Three-index conditions on a few orbitals: LaH₃, (6e, 8o)

The model geometry is C3v, with these bond lengths in Å: each La–H 2.12. Angle: H1–La–H2 107°. H is the Coulomb Hamiltonian of 6 electrons in the 8 natural orbitals of a ¹A′ CASSCF/def2-SVP (core potential on La) solution, with 4 inner orbitals (3 a′, 1 a″) kept full. This finite model is defined by its integrals in double precision, and its lower bounds say nothing about the continuum.

Orbitals (Cs labels; main atomic weights; outer means beyond the valence shells):
1 (a′): σ(La–H1); H1 1s 61%, La 6s 13%
2 (a′): σ(La–H); H2/H3 1s 61%, La 5d 24%
3 (a″): σ(La–H2, La–H3); H2/H3 1s 67%, La 5d 31%
4 (a′): σ*(La–H1); La 6s 51%, H1 1s 20%, non-valence 13%
5 (a′): σ*(La–H); La 5d 37%, H2/H3 1s 20%, non-valence 23%
6 (a″): σ*(La–H2, La–H3); La 5d 45%, H2/H3 1s 30%, non-valence 25%
7 (a″), 8 (a′): outer

The determinant Φ with occupations |22200000⟩ lies at −32.8123 hartree. E is H's lowest singlet eigenvalue, in millihartree (mEh) from there, and −E will be called the correlation energy. On which orbitals must T1 and T2′ be imposed to mend the DQG lower bound?

Energy bounds are rounded outwards (lower ones down, upper ones up). The gaps and percentages that follow come from the printed numbers.

⟨H⟩ is linear in the one- and two-electron density matrices (the moments), so its minimum under conditions that every state obeys is a lower bound, here certified in interval arithmetic. The minimizing moments are called the optimum. With annihilators a, occupations n = a†a and their total N, ⟨B†B⟩ ≥ 0 for any linear combination B of monomials aa (D), a†a† (Q) or a†a (G). For aaa (T1) or a†aa (T2), the three-electron terms cancel in ⟨B†B + BB†⟩ ≥ 0. T2′ is ⟨B†B + CC†⟩ ≥ 0, where C is of type a†aa and B adds single annihilators to it. The moments are spin-invariant, and obey the sum rules ⟨X(N − 6)⟩ = ⟨XS_z⟩ = 0 for X = 1 or a†a.

Full CI (606 ¹A′ functions) gives a state Ψ with the leading weights |22200000⟩ 0.952, |21101100⟩ 0.0084, |02220000⟩ 0.0064, |22000200⟩ 0.0037, |21100011⟩ 0.0030, |11211000⟩ 0.0029 and occupations 1.972, 1.966, 1.964, 0.030, 0.027, 0.026, 0.008, 0.008. Ψ proves E ≤ −57.1648 and is numerically exact, so a lower bound's gap to that is its own slack. DQG gives E ≥ −57.769 in 0.3 s, a gap of 0.6042 mEh, or 1.1% of the correlation energy.

Restricted to k orbitals, T1 and T2′ are matrices with one row for each operator, or k(2k² − k + 1) spin-adapted rows. The DQG optimum, with (uncertified) occupations 1.971, 1.966, 1.964, 0.030, 0.027, 0.027, 0.008, 0.008, violates them by over 10⁻⁵ on 2 of the 28 pairs, 23 of the 56 triples and 63 of the 70 quadruples of orbitals. An eigenvalue is the least value of a condition's mean square over B with coefficients of norm 1. Each line below adds the conditions on one of the most violated sets to DQG, or on all sets of a size at once, as separate matrices.
orbitals | rows | lowest eigenvalue | E ≥ | DQG gap closed
{4,5} | 14 | −0.00038 | −57.768 | 0.2%
{1,2} | 14 | −0.00013 | −57.769 | 0%
{2,4,5} | 48 | −0.0023 | −57.755 | 2.3%
{1,4,5} | 48 | −0.0021 | −57.757 | 2.0%
{4,5,6} | 48 | −0.0018 | −57.744 | 4.1%
{1,2,4,5} | 116 | −0.010 | −57.673 | 16%
{1,3,4,5} | 116 | −0.0062 | −57.750 | 3.1%
{2,3,4,5} | 116 | −0.0032 | −57.750 | 3.1%
{2,4,5,6} | 116 | −0.0031 | −57.713 | 9.3%
all pairs | 392 | – | −57.768 | 0.2%
all triples | 2688 | – | −57.726 | 7.1%
all quadruples | 8120 | – | −57.598 | 28%

Now grow the best of those quadruples, 1 [σ(La–H1)], 2 [σ(La–H)], 4 [σ*(La–H1)] and 5 [σ*(La–H)], by adding each time the orbital that exposes the lowest eigenvalue. The DQG optimum violates T1 on the set. Take B₁ = a₅↑a₄↑a₂↑, B₂ = a₅↑a₄↑a₁↑ and B₃ = a₅↑a₂↑a₁↑ (braces are anticommutators).
rounded mean of | Ψ | DQG
{B₁†, B₁} = n₂↑n₄↑n₅↑ + (1−n₂↑)(1−n₄↑)(1−n₅↑) = 1 − n₂↑ − n₄↑ − n₅↑ + n₂↑n₄↑ + n₂↑n₅↑ + n₄↑n₅↑ | 0.0081 | 0.0068
{B₂†, B₂} = n₁↑n₄↑n₅↑ + (1−n₁↑)(1−n₄↑)(1−n₅↑) | 0.0013 | 0.0016
{B₃†, B₃} = n₁↑n₂↑n₅↑ + (1−n₁↑)(1−n₂↑)(1−n₅↑) | 0.0049 | 0.0014
{B₁†, B₂} = [n₄↑n₅↑ − (1−n₄↑)(1−n₅↑)]a†₂↑a₁↑ = −(1 − n₄↑ − n₅↑)a†₂↑a₁↑ | 0.0031 | 0.0033
{B₁†, B₃} = −[n₂↑n₅↑ − (1−n₂↑)(1−n₅↑)]a†₄↑a₁↑ = (1 − n₂↑ − n₅↑)a†₄↑a₁↑ | 0.0000 | 0.0003
{B₂†, B₃} = [n₁↑n₅↑ − (1−n₁↑)(1−n₅↑)]a†₄↑a₂↑ = −(1 − n₁↑ − n₅↑)a†₄↑a₂↑ | 0.0000 | −0.0012
For B = B₁ − 2B₂ − B₃, the last column gives ⟨B†B + BB†⟩ = 0.0068 + 4×0.0016 + 0.0014 − 4×0.0033 − 2×0.0003 − 4×0.0012 = −0.0040, against 0.0058 in Ψ.
The DQG optimum violates T2′ on the set. Take B₁ = a†₄↓a₅↑a₂↑, B₂ = a†₄↓a₄↑a₁↑ and B₃ = a†₄↓a₅↑a₄↑.
rounded mean of | Ψ | DQG
{B₁†, B₁} = n₂↑(1−n₄↓)n₅↑ + (1−n₂↑)n₄↓(1−n₅↑) = n₄↓ − n₂↑n₄↓ + n₂↑n₅↑ − n₄↓n₅↑ | 0.00760 | 0.00295
{B₂†, B₂} = n₁↑n₄↑(1−n₄↓) + (1−n₁↑)(1−n₄↑)n₄↓ | 0.00552 | 0.00213
{B₃†, B₃} = n₄↑(1−n₄↓)n₅↑ + (1−n₄↑)n₄↓(1−n₅↑) | 0.00178 | 0.00026
{B₁†, B₂} = [(1−n₄↓) + n₄↓]a†₂↑a†₅↑a₄↑a₁↑ = a†₂↑a†₅↑a₄↑a₁↑ | −0.00303 | −0.00149
{B₁†, B₃} = [(1−n₄↓)n₅↑ − n₄↓(1−n₅↑)]a†₂↑a₄↑ = −(n₄↓ − n₅↑)a†₂↑a₄↑ | 0.00001 | −0.00104
{B₂†, B₃} = −[n₄↑(1−n₄↓) − (1−n₄↑)n₄↓]a†₁↑a₅↑ = −(n₄↑ − n₄↓)a†₁↑a₅↑ | 0.00000 | −0.00023
For B = B₁ + B₂ + 2B₃, the last column gives ⟨B†B + BB†⟩ = 0.00295 + 0.00213 + 4×0.00026 − 2×0.00149 − 4×0.00104 − 4×0.00023 = −0.00194, against 0.01422 in Ψ. With 116 rows on {1,2,4,5} (0.4 s), E ≥ −57.673: 16% of the DQG gap is closed.

Adding orbital 3, 6, 7 or 8 would expose an eigenvalue of −0.0064, −0.0015, −0.0032 or −0.0012, so 3 [σ(La–H2, La–H3)] is next. The previous optimum violates T2′ on the enlarged set. Take B₁ = a†₂↓a₃↑a₁↑ and B₂ = a†₃↓a₂↑a₁↑.
rounded mean of | Ψ | optimum
{B₁†, B₁} = n₁↑(1−n₂↓)n₃↑ + (1−n₁↑)n₂↓(1−n₃↑) = n₂↓ − n₁↑n₂↓ + n₁↑n₃↑ − n₂↓n₃↑ | 0.0066 | 0.0064
{B₂†, B₂} = n₁↑n₂↑(1−n₃↓) + (1−n₁↑)(1−n₂↑)n₃↓ | 0.0093 | 0.0015
{B₁†, B₂} = −[n₁↑ + (1−n₁↑)]a†₃↑a†₃↓a₂↓a₂↑ = −a†₃↑a†₃↓a₂↓a₂↑ | −0.0074 | −0.0046
In the last column the cross term's size exceeds the Cauchy–Schwarz limit √(0.0064×0.0015) = 0.0031. For B = B₁ + 2B₂, ⟨B†B + BB†⟩ = 0.0064 + 4×0.0015 − 4×0.0046 = −0.0060, against 0.0142 in Ψ. With 230 rows on {1,2,3,4,5} (0.6 s), E ≥ −57.631: 23% of the DQG gap is closed.

Adding orbital 6, 7 or 8 would expose an eigenvalue of −0.0080, −0.00077 or −0.0011, so 6 [σ*(La–H2, La–H3)] is next. The previous optimum violates T1 on the enlarged set. Take B₁ = a₆↓a₅↑a₁↑, B₂ = a₆↓a₄↑a₂↑, B₃ = a₆↓a₅↑a₂↑ and B₄ = a₆↓a₄↑a₁↑.
rounded mean of | Ψ | optimum
{B₁†, B₁} = n₁↑n₅↑n₆↓ + (1−n₁↑)(1−n₅↑)(1−n₆↓) = 1 − n₁↑ − n₅↑ − n₆↓ + n₁↑n₅↑ + n₁↑n₆↓ + n₅↑n₆↓ | 0.01483 | 0.01376
{B₂†, B₂} = n₂↑n₄↑n₆↓ + (1−n₂↑)(1−n₄↑)(1−n₆↓) | 0.00970 | 0.00757
{B₃†, B₃} = n₂↑n₅↑n₆↓ + (1−n₂↑)(1−n₅↑)(1−n₆↓) | 0.01104 | 0.00682
{B₄†, B₄} = n₁↑n₄↑n₆↓ + (1−n₁↑)(1−n₄↑)(1−n₆↓) | 0.00520 | 0.00532
{B₁†, B₂} = [n₆↓ + (1−n₆↓)]a†₁↑a†₅↑a₄↑a₂↑ = a†₁↑a†₅↑a₄↑a₂↑ | −0.00341 | −0.00389
{B₁†, B₃} = [n₅↑n₆↓ − (1−n₅↑)(1−n₆↓)]a†₁↑a₂↑ = −(1 − n₅↑ − n₆↓)a†₁↑a₂↑ | −0.00222 | −0.00327
{B₁†, B₄} = [n₁↑n₆↓ − (1−n₁↑)(1−n₆↓)]a†₅↑a₄↑ = −(1 − n₁↑ − n₆↓)a†₅↑a₄↑ | 0.00715 | 0.00747
{B₂†, B₃} = [n₂↑n₆↓ − (1−n₂↑)(1−n₆↓)]a†₄↑a₅↑ = −(1 − n₂↑ − n₆↓)a†₄↑a₅↑ | 0.00128 | 0.00120
{B₂†, B₄} = [n₄↑n₆↓ − (1−n₄↑)(1−n₆↓)]a†₂↑a₁↑ = −(1 − n₄↑ − n₆↓)a†₂↑a₁↑ | 0.00158 | 0.00047
{B₃†, B₄} = [n₆↓ + (1−n₆↓)]a†₂↑a†₅↑a₄↑a₁↑ = a†₂↑a†₅↑a₄↑a₁↑ | −0.00303 | −0.00318
For B = 3B₁ + 2B₂ − B₃ − 5B₄, the last column gives ⟨B†B + BB†⟩ = 9×0.01376 + 4×0.00757 + 0.00682 + 25×0.00532 − 12×0.00389 + 6×0.00327 − 30×0.00747 − 4×0.00120 − 20×0.00047 − 10×0.00318 = −0.00322, against 0.00419 in Ψ.
The previous optimum violates T2′ on the enlarged set. Take B₁ = a†₄↓a₆↑a₅↑, B₂ = a†₆↓a₅↑a₄↑ and B₃ = a†₅↓a₆↑a₅↑.
rounded mean of | Ψ | optimum
{B₁†, B₁} = (1−n₄↓)n₅↑n₆↑ + n₄↓(1−n₅↑)(1−n₆↑) = n₄↓ − n₄↓n₅↑ − n₄↓n₆↑ + n₅↑n₆↑ | 0.00943 | 0.00902
{B₂†, B₂} = n₄↑n₅↑(1−n₆↓) + (1−n₄↑)(1−n₅↑)n₆↓ | 0.00646 | 0.00552
{B₃†, B₃} = n₅↑(1−n₅↓)n₆↑ + (1−n₅↑)n₅↓(1−n₆↑) | 0.00378 | 0.00346
{B₁†, B₂} = [n₅↑ + (1−n₅↑)]a†₆↑a†₆↓a₄↓a₄↑ = a†₆↑a†₆↓a₄↓a₄↑ | 0.00196 | 0.00215
{B₁†, B₃} = −[n₅↑n₆↑ − (1−n₅↑)(1−n₆↑)]a†₅↓a₄↓ = (1 − n₅↑ − n₆↑)a†₅↓a₄↓ | −0.00367 | −0.00501
{B₂†, B₃} = [n₅↑ + (1−n₅↑)]a†₄↑a†₅↓a₆↓a₆↑ = a†₄↑a†₅↓a₆↓a₆↑ | 0.00283 | 0.00162
For B = B₁ − B₂ + 2B₃, the last column gives ⟨B†B + BB†⟩ = 0.00902 + 0.00552 + 4×0.00346 − 2×0.00215 − 4×0.00501 − 4×0.00162 = −0.00244, against 0.00109 in Ψ. With 402 rows on {1,2,3,4,5,6} (1 s), E ≥ −57.499: 45% of the DQG gap is closed.

Adding orbital 7 or 8 would expose an eigenvalue of −0.00069 or −0.00082, so 8 [outer] is next. The previous optimum violates T1 on the enlarged set. Take B₁ = a₅↑a₄↑a₂↑, B₂ = a₈↑a₄↑a₁↑ and B₃ = a₅↑a₄↑a₁↑.
rounded mean of | Ψ | optimum
{B₁†, B₁} = n₂↑n₄↑n₅↑ + (1−n₂↑)(1−n₄↑)(1−n₅↑) = 1 − n₂↑ − n₄↑ − n₅↑ + n₂↑n₄↑ + n₂↑n₅↑ + n₄↑n₅↑ | 0.008095 | 0.007606
{B₂†, B₂} = n₁↑n₄↑n₈↑ + (1−n₁↑)(1−n₄↑)(1−n₈↑) | 0.004002 | 0.003961
{B₃†, B₃} = n₁↑n₄↑n₅↑ + (1−n₁↑)(1−n₄↑)(1−n₅↑) | 0.001264 | 0.001219
{B₁†, B₂} = [n₄↑ + (1−n₄↑)]a†₂↑a†₅↑a₈↑a₁↑ = a†₂↑a†₅↑a₈↑a₁↑ | 0.000167 | 0.000452
{B₁†, B₃} = [n₄↑n₅↑ − (1−n₄↑)(1−n₅↑)]a†₂↑a₁↑ = −(1 − n₄↑ − n₅↑)a†₂↑a₁↑ | 0.003138 | 0.003036
{B₂†, B₃} = [n₁↑n₄↑ − (1−n₁↑)(1−n₄↑)]a†₈↑a₅↑ = −(1 − n₁↑ − n₄↑)a†₈↑a₅↑ | 0.000356 | 0.000691
For B = 2B₁ + B₂ − 5B₃, the last column gives ⟨B†B + BB†⟩ = 4×0.007606 + 0.003961 + 25×0.001219 + 4×0.000452 − 20×0.003036 − 10×0.000691 = −0.000962, against 0.002330 in Ψ. With 644 rows on {1,2,3,4,5,6,8} (2.0 s), E ≥ −57.3500: 69% of the DQG gap is closed.

Orbital 7 [outer] comes last. With 968 rows on {1,2,3,4,5,6,7,8} (7.2 s), E ≥ −57.1698: 99.2% of the DQG gap is closed, and 0.0050 mEh (0.0087% of the correlation energy) is left.

So 7 of the 8 orbitals, with 67% of the rows, bring 70% of what all 8 gain.